Six strictly correlated dipoles in a harmonic wire

On a continuous line, ρ is the density of oscillator levels of unit length, occupied by 2 in n = 0, 2 in n = 1 and 2 in n = 3. Pairs at distance d repel with w = 1/d³. V is the least mean repulsion of any plan, a joint distribution of the six positions with density ρ.

Bounds on the repulsion are rounded outwards (lower ones down, upper ones up). Gaps come from the printed numbers.

Let N(x) be the mean number to the left of x. For falling, convex w, Seidl's plan is optimal (Colombo, De Pascale and Di Marino): draw t uniformly from (0, 1), and put the dipoles where N(x) = t, t + 1, t + 2, t + 3, t + 4 and t + 5. It keeps the count in every interval as steady as whole numbers allow. Here the dipoles' territories meet at x = −1.41, −0.66, 0.00, 0.66 and 1.41.

To bound its energy, cut t into K equal slices. Since w is convex, a pair's mean repulsion in a slice is at least w at its mean distance (Jensen), and at most the chord of w there, drawn across all distances that the positions' ranges allow (w at the least, if they are unbounded). For K = 5, with the chords from unrounded positions:
t | ranges of the positions | mean positions | repulsion ≥ | ≤
0 to 0.2 | −∞ to −2.38, −1.41 to −1.20, −0.66 to −0.55, 0.00 to 0.17, 0.66 to 0.77, 1.41 to 1.65 | −2.676, −1.304, −0.609, 0.087, 0.718, 1.531 | 13.7 | 18.5
0.2 to 0.4 | −2.38 to −2.10, −1.20 to −1.03, −0.55 to −0.44, 0.17 to 0.32, 0.77 to 0.89, 1.65 to 1.87 | −2.232, −1.112, −0.499, 0.246, 0.832, 1.758 | 15.3 | 19.8
0.4 to 0.6 | −2.10 to −1.87, −1.03 to −0.89, −0.44 to −0.32, 0.32 to 0.44, 0.89 to 1.03, 1.87 to 2.10 | −1.98, −0.96, −0.38, 0.38, 0.96, 1.98 | 16.1 | 20.7
0.6 to 0.8 | −1.87 to −1.65, −0.89 to −0.77, −0.32 to −0.17, 0.44 to 0.55, 1.03 to 1.20, 2.10 to 2.38 | −1.758, −0.832, −0.246, 0.499, 1.112, 2.232 | 15.3 | 19.8
0.8 to 1 | −1.65 to −1.41, −0.77 to −0.66, −0.17 to 0.00, 0.55 to 0.66, 1.20 to 1.41, 2.38 to ∞ | −1.531, −0.718, −0.087, 0.609, 1.304, 2.676 | 13.7 | 18.5

Averaging over the slices, with the last upper bound standing for V in gap/V:
K | V ≥ | V ≤ | gap/V | time
1 | 14.2 | no bound | – | 0.02 s
2 | 14.5 | 68.0 | 357% | 0.03 s
5 | 14.82 | 19.46 | 31% | 0.06 s
20 | 14.967 | 15.230 | 1.8% | 0.2 s
100 | 14.9723 | 14.9836 | 0.075% | 1 s
500 | 14.97266 | 14.97322 | 0.0037% | 6 s

The dual certificate is the Kantorovich potential u, whose slope at x is the leftward force from the other dipoles when one is at x. With u(−∞) = 0, uncertified and from unrounded positions:
x | ρ | N(x) | the others | u′ | u
−3 | 0.097 | 0.022 | −1.4, −0.7, 0.0, 0.7, 1.4 | 0.60 | 0.39
−2.5 | 0.44 | 0.143 | −1.3, −0.6, 0.1, 0.7, 1.6 | 1.58 | 0.91
−2 | 0.87 | 0.482 | −1.0, −0.4, 0.4, 0.9, 2.0 | 3.26 | 2.08
−1.5 | 0.85 | 0.927 | −0.7, −0.1, 0.6, 1.3, 2.7 | 8.36 | 4.68
−1 | 1.4 | 1.440 | −2.0, −0.4, 0.3, 0.9, 1.9 | 24.84 | 12.50
−0.5 | 1.8 | 2.299 | −2.2, −1.1, 0.2, 0.8, 1.8 | −11.18 | 18.99
0.5 | 1.8 | 3.701 | −1.8, −0.8, −0.2, 1.1, 2.2 | 11.18 | 18.99
1 | 1.4 | 4.560 | −1.9, −0.9, −0.3, 0.4, 2.0 | −24.84 | 12.50
1.5 | 0.85 | 5.073 | −2.7, −1.3, −0.6, 0.1, 0.7 | −8.36 | 4.68
2 | 0.87 | 5.518 | −2.0, −0.9, −0.4, 0.4, 1.0 | −3.26 | 2.08
2.5 | 0.44 | 5.857 | −1.6, −0.7, −0.1, 0.6, 1.3 | −1.58 | 0.91
3 | 0.097 | 5.978 | −1.4, −0.7, 0.0, 0.7, 1.4 | −0.60 | 0.39